Positive operators on three qubits: is AB + BA ≥ 0?

X, Y, Z are Pauli matrices, and a string is a product of them. Show that A and B are nonnegative, and decide whether AB + BA ≥ 0, as it would be for numbers.
  (a) A = 10 + 4Z₂ − 3X₁X₃ + 2Y₁Y₃; B = 8 + 3X₂ + 3X₁Z₃ + X₂Z₃
  (b) A = 7 − Z₂ + X₁X₃ + 4Y₁Y₃; B = 6 − 4X₂ + X₁Z₃ + X₂Z₃
  (c) A = 7 − Z₂ + 2X₁X₃ + 4Y₁Y₃; B = 4 + 2X₂ + X₁Z₃ + X₂Z₃
  (d) A = 8 − 3Z₂ + X₁X₃ − 3Y₁Y₃; B = 9 − X₂ − 4X₁Z₃ + 3X₂Z₃

Bounds are rounded outwards (lower ones down, upper ones up).

(a) A sum Σ aP of mutually anticommuting strings squares to Σ a², so it is at least −√(Σ a²). Splitting the terms into such groups,
  4Z₂ − 3X₁X₃ + 2Y₁Y₃ ≥ −9 (term by term)
and A ≥ 1. Likewise
  3X₂ + 3X₁Z₃ + X₂Z₃ ≥ −7 (term by term)
and B ≥ 1. If A and B commuted, that would settle it. But AB − BA = 24iY₂ + 8iY₂Z₃ + 18iY₃ + 6iX₁X₂Y₃ + 4iY₁X₂X₃.

Anticommuting pairs drop out of the symmetric product: AB + BA = 160 + 24X₁Z₂Z₃ + 64Z₂ − 18X₁X₂X₃ − 48X₁X₃ + 12Y₁X₂Y₃ + 12Z₁X₃ + 32Y₁Y₃ + 60X₂ + 60X₁Z₃ + 20X₂Z₃. The question is whether M = AB + BA = 160 + 2H is nonnegative, where H = 12X₁Z₂Z₃ + 32Z₂ − 9X₁X₂X₃ − 24X₁X₃ + 6Y₁X₂Y₃ + 6Z₁X₃ + 16Y₁Y₃ + 30X₂ + 30X₁Z₃ + 10X₂Z₃.

Take the state (unnormalized, with Z = 1 on ↑):
  3|↑↑↑⟩ − 6|↑↓↑⟩ − 2|↓↑↑⟩ + |↓↑↓⟩ + 3|↓↓↑⟩ − 4|↓↓↓⟩ on sites 1, 2 and 3, with ⟨X₂⟩ = −56/75, ⟨Z₂⟩ = −47/75, ⟨X₁X₃⟩ = 18/25, ⟨X₁Z₃⟩ = −16/25, ⟨Y₁Y₃⟩ = −18/25, ⟨Z₁X₃⟩ = 28/75, ⟨X₂Z₃⟩ = −8/15, ⟨X₁X₂X₃⟩ = −12/25, ⟨X₁Z₂Z₃⟩ = 8/25, ⟨Y₁X₂Y₃⟩ = 12/25
This gives ⟨H⟩ = 12·(8/25) + 32·(−47/75) − 9·(−12/25) − 24·(18/25) + 6·(12/25) + 6·(28/75) + 16·(−18/25) + 30·(−56/75) + 30·(−16/25) + 10·(−8/15) = −6188/75 ≤ −82.5066. Then ⟨M⟩ = 160 + 2·(−6188/75) = −376/75 ≤ −5.0133, so the inequality is false. M's least eigenvalue (uncertified) is about −5.921.

(b) Grouping the terms,
  −Z₂ + X₁X₃ + 4Y₁Y₃ ≥ −6 (term by term)
and A ≥ 1. Likewise
  −4X₂ + X₁Z₃ + X₂Z₃ ≥ −6 (term by term)
and B ≥ 0. But AB − BA = 8iY₂ − 2iY₂Z₃ − 2iY₃ − 2iX₁X₂Y₃ + 8iY₁X₂X₃.

Now AB + BA = 84 − 2X₁Z₂Z₃ − 12Z₂ − 8X₁X₂X₃ + 12X₁X₃ − 32Y₁X₂Y₃ + 8Z₁X₃ + 48Y₁Y₃ − 56X₂ + 14X₁Z₃ + 14X₂Z₃. The question is whether M = AB + BA = 84 + 2H is nonnegative, where H = −X₁Z₂Z₃ − 6Z₂ − 4X₁X₂X₃ + 6X₁X₃ − 16Y₁X₂Y₃ + 4Z₁X₃ + 24Y₁Y₃ − 28X₂ + 7X₁Z₃ + 7X₂Z₃.

Take the state:
  |↑↑↑⟩ + 6|↑↑↓⟩ + 4|↑↓↓⟩ − 3|↓↑↑⟩ + 4|↓↑↓⟩ − |↓↓↑⟩ + 3|↓↓↓⟩ on sites 1, 2 and 3, with ⟨X₂⟩ = 39/44, ⟨Z₂⟩ = 9/22, ⟨X₁X₃⟩ = −9/22, ⟨X₁Z₃⟩ = −39/44, ⟨Y₁Y₃⟩ = −13/22, ⟨Z₁X₃⟩ = 21/44, ⟨X₂Z₃⟩ = −3/4, ⟨X₁X₂X₃⟩ = ⟨X₁Z₂Z₃⟩ = −15/44, ⟨Y₁X₂Y₃⟩ = −21/44
This gives ⟨H⟩ = 15/44 − 6·(9/22) − 4·(−15/44) + 6·(−9/22) − 16·(−21/44) + 4·(21/44) + 24·(−13/22) − 28·(39/44) + 7·(−39/44) + 7·(−3/4) = −1941/44 ≤ −44.1136. Then ⟨M⟩ = 84 + 2·(−1941/44) = −93/22 ≤ −4.2272, so the inequality is false. M's least eigenvalue is about −4.512.

(c) Grouping the terms,
  −Z₂ + 2X₁X₃ + 4Y₁Y₃ ≥ −7 (term by term)
and A ≥ 0. Likewise
  2X₂ + X₁Z₃ + X₂Z₃ ≥ −4 (term by term)
and B ≥ 0. But AB − BA = −4iY₂ − 2iY₂Z₃ − 4iY₃ − 4iX₁X₂Y₃ + 8iY₁X₂X₃.

Now AB + BA = 56 − 2X₁Z₂Z₃ − 8Z₂ + 8X₁X₂X₃ + 16X₁X₃ + 16Y₁X₂Y₃ + 8Z₁X₃ + 32Y₁Y₃ + 28X₂ + 14X₁Z₃ + 14X₂Z₃. The question is whether M = AB + BA = 56 + 2H is nonnegative, where H = −X₁Z₂Z₃ − 4Z₂ + 4X₁X₂X₃ + 8X₁X₃ + 8Y₁X₂Y₃ + 4Z₁X₃ + 16Y₁Y₃ + 14X₂ + 7X₁Z₃ + 7X₂Z₃.

Take the state:
  2|↑↑↑⟩ + 3|↑↑↓⟩ − 2|↑↓↑⟩ − |↑↓↓⟩ − 5|↓↑↑⟩ + 3|↓↓↑⟩ on sites 1, 2 and 3, with ⟨X₂⟩ = −11/13, ⟨Z₂⟩ = 6/13, ⟨X₁X₃⟩ = ⟨Y₁Y₃⟩ = −9/13, ⟨X₁Z₃⟩ = ⟨X₂Z₃⟩ = −8/13, ⟨Z₁X₃⟩ = 4/13, ⟨X₁X₂X₃⟩ = ⟨Y₁X₂Y₃⟩ = 7/13, ⟨X₁Z₂Z₃⟩ = −2/13
This gives ⟨H⟩ = 2/13 − 4·(6/13) + 4·(7/13) + 8·(−9/13) + 8·(7/13) + 4·(4/13) + 16·(−9/13) + 14·(−11/13) + 7·(−8/13) + 7·(−8/13) = −404/13 ≤ −31.0769. Then ⟨M⟩ = 56 + 2·(−404/13) = −80/13 ≤ −6.1538, so the inequality is false. M's least eigenvalue is about −6.470.

(d) Grouping the terms,
  −3Z₂ + X₁X₃ − 3Y₁Y₃ ≥ −7 (term by term)
and A ≥ 1. Likewise
  −X₂ − 4X₁Z₃ + 3X₂Z₃ ≥ −8 (term by term)
and B ≥ 1. But AB − BA = 6iY₂ − 18iY₂Z₃ + 8iY₃ − 6iX₁X₂Y₃ − 18iY₁X₂X₃.

Now AB + BA = 144 + 24X₁Z₂Z₃ − 54Z₂ − 2X₁X₂X₃ + 18X₁X₃ + 6Y₁X₂Y₃ + 24Z₁X₃ − 54Y₁Y₃ − 16X₂ − 64X₁Z₃ + 48X₂Z₃. The question is whether M = AB + BA = 144 + 2H is nonnegative, where H = 12X₁Z₂Z₃ − 27Z₂ − X₁X₂X₃ + 9X₁X₃ + 3Y₁X₂Y₃ + 12Z₁X₃ − 27Y₁Y₃ − 8X₂ − 32X₁Z₃ + 24X₂Z₃.

Take the state:
  5|↑↑↑⟩ + 4|↑↑↓⟩ − |↑↓↑⟩ + 2|↑↓↓⟩ + 2|↓↑↑⟩ − 7|↓↑↓⟩ − |↓↓↑⟩ − 3|↓↓↓⟩ on sites 1, 2 and 3, with ⟨X₂⟩ = 44/109, ⟨Z₂⟩ = 79/109, ⟨X₁X₃⟩ = −52/109, ⟨X₁Z₃⟩ = 90/109, ⟨Y₁Y₃⟩ = 76/109, ⟨Z₁X₃⟩ = 58/109, ⟨X₂Z₃⟩ = −72/109, ⟨X₁X₂X₃⟩ = −16/109, ⟨X₁Z₂Z₃⟩ = 62/109, ⟨Y₁X₂Y₃⟩ = 16/109
This gives ⟨H⟩ = 12·(62/109) − 27·(79/109) + 16/109 + 9·(−52/109) + 3·(16/109) + 12·(58/109) − 27·(76/109) − 8·(44/109) − 32·(90/109) + 24·(−72/109) = −8109/109 ≤ −74.3944. Then ⟨M⟩ = 144 + 2·(−8109/109) = −522/109 ≤ −4.7889, so the inequality is false. M's least eigenvalue is about −5.664.